Envelope bounds from Coulomb and oscillator tangents

(a) A particle in three dimensions has H = −∇² + V with V = −1/(2(r + 1)) + ln(r + 1) − 4/√(r² + 1) (ħ²/2m = 1). E(n, ℓ) is the level with n radial nodes and angular momentum ℓ. Enclose E(0, 1), E(0, 8) and E(2, 1).
(b) As in (a), with V = −8/(r + 1) + ln(r + 1) − 4/√(r² + 1).

Bounds are rounded outwards (lower ones down, upper ones up). Percentage gaps come from the rounded numbers as printed.

(a) Here V′ = 1/(r + 1) + 1/(2(r + 1)²) + 4r/(r² + 1)^(3/2), and
  (r²V′)′ = r/(r + 1)³ + 12r²/(r² + 1)^(5/2) + r(r + 2)/(r + 1)² ≥ 0
  (V′/r)′ = −(3r + 1)/(2r²(r + 1)³) − 12r/(r² + 1)^(5/2) − (2r + 1)/(r²(r + 1)²) ≤ 0
So V is convex in −1/r and concave in r². It lies above each tangent A − Z/r, with levels A − Z²/(2n + 2ℓ + 2)², and below each tangent B + ω²r², with levels B + ω(4n + 2ℓ + 3).

E(0, 1). The best Coulomb contact solves r³V′ = 8, near r = 1.89. At r = 2, Z = r²V′ = 14/9 + 32√5/25 and A = V + rV′ = 11/18 − 4√5/25 + ln 3, so E ≥ 11/18 − 4√5/25 + ln 3 − (7/18 + 8√5/25)² > 0.132. For the oscillator r³V′ = 25/2 near 2.43. At r = 5/2, ω² = V′/(2r) = 16/245 + 16√29/841 and B = V − rV′/2 = −27/49 − 332√29/841 + ln(7/2), so E ≤ −27/49 − 332√29/841 + ln(7/2) + 5√(16/245 + 16√29/841) < 0.624.

E(0, 8). The best Coulomb contact solves r³V′ = 162, near r = 11.1. At r = 11, Z = r²V′ = 3025/288 + 1331√122/3721 and A = V + rV′ = 263/288 − √122/3721 + ln 12, so E ≥ 263/288 − √122/3721 + ln 12 − (3025/5184 + 1331√122/66978)² > 2.750. For the oscillator r³V′ = 361/2 near 11.8. At r = 12, ω² = V′/(2r) = 9/2704 + 2√145/21025 and B = V − rV′/2 = −175/338 − 868√145/21025 + ln 13, so E ≤ −175/338 − 868√145/21025 + ln 13 + 19√(9/2704 + 2√145/21025) < 2.821.

E(2, 1). The best Coulomb contact solves r³V′ = 32, near r = 4.27. At r = 4, Z = r²V′ = 88/25 + 256√17/289 and A = V + rV′ = 39/50 − 4√17/289 + ln 5, so E ≥ 39/50 − 4√17/289 + ln 5 − (11/25 + 32√17/289)² > 1.528. For the oscillator r³V′ = 169/2 near 7.65. At r = 8, ω² = V′/(2r) = 19/2592 + 2√65/4225 and B = V − rV′/2 = −85/162 − 388√65/4225 + ln 9, so E ≤ −85/162 − 388√65/4225 + ln 9 + 13√(19/2592 + 2√65/4225) < 2.305.

The bounds, and their gap as a share of the state's kinetic energy, are
level | lower | upper | numerical (uncertified) | kinetic energy (uncertified) | gap
E(0, 1) | 0.132 | 0.624 | 0.3383 | 1.04 | 47%
E(0, 8) | 2.750 | 2.821 | 2.7743 | 0.655 | 11%
E(2, 1) | 1.528 | 2.305 | 1.8706 | 0.786 | 99%

(b) Here V′ = 1/(r + 1) + 8/(r + 1)² + 4r/(r² + 1)^(3/2), and
  (r²V′)′ = 16r/(r + 1)³ + 12r²/(r² + 1)^(5/2) + r(r + 2)/(r + 1)² ≥ 0
  (V′/r)′ = −8(3r + 1)/(r²(r + 1)³) − 12r/(r² + 1)^(5/2) − (2r + 1)/(r²(r + 1)²) ≤ 0
So V is convex in −1/r and concave in r².

E(0, 1). The best Coulomb contact solves r³V′ = 8, near r = 1.40. At r = 3/2, Z = r²V′ = 189/50 + 108√13/169 and A = V + rV′ = −17/25 − 32√13/169 + ln(5/2), so E ≥ −17/25 − 32√13/169 + ln(5/2) − (189/200 + 27√13/169)² > −2.760. For the oscillator r³V′ = 25/2 near 1.77. At r = 2, ω² = V′/(2r) = 11/36 + 2√5/25 and B = V − rV′/2 = −35/9 − 28√5/25 + ln 3, so E ≤ −35/9 − 28√5/25 + ln 3 + 5√(11/36 + 2√5/25) < −1.814.

E(0, 8). The best Coulomb contact solves r³V′ = 162, near r = 8.84. At r = 9, Z = r²V′ = 729/50 + 729√82/1681 and A = V + rV′ = 41/50 − √82/1681 + ln 10, so E ≥ 41/50 − √82/1681 + ln 10 − (81/100 + 81√82/3362)² > 2.060. For the oscillator r³V′ = 361/2 near 9.48. At r = 9, ω² = V′/(2r) = 1/100 + √82/3362 and B = V − rV′/2 = −161/100 − 245√82/3362 + ln 10, so E ≤ −161/100 − 245√82/3362 + ln 10 + 19√(1/100 + √82/3362) < 2.174.

E(2, 1). The best Coulomb contact solves r³V′ = 32, near r = 3.09. At r = 3, Z = r²V′ = 27/4 + 27√10/25 and A = V + rV′ = 1/4 − √10/25 + ln 4, so E ≥ 1/4 − √10/25 + ln 4 − (27/32 + 27√10/200)² > −0.105. For the oscillator r³V′ = 169/2 near 5.79. At r = 6, ω² = V′/(2r) = 5/196 + 2√37/1369 and B = V − rV′/2 = −101/49 − 220√37/1369 + ln 7, so E ≤ −101/49 − 220√37/1369 + ln 7 + 13√(5/196 + 2√37/1369) < 1.319.

The bounds, and their gap as a share of the state's kinetic energy, are
level | lower | upper | numerical (uncertified) | kinetic energy (uncertified) | gap
E(0, 1) | −2.760 | −1.814 | −2.3429 | 1.92 | 49%
E(0, 8) | 2.060 | 2.174 | 2.0889 | 1.03 | 11%
E(2, 1) | −0.105 | 1.319 | 0.5109 | 1.40 | 102%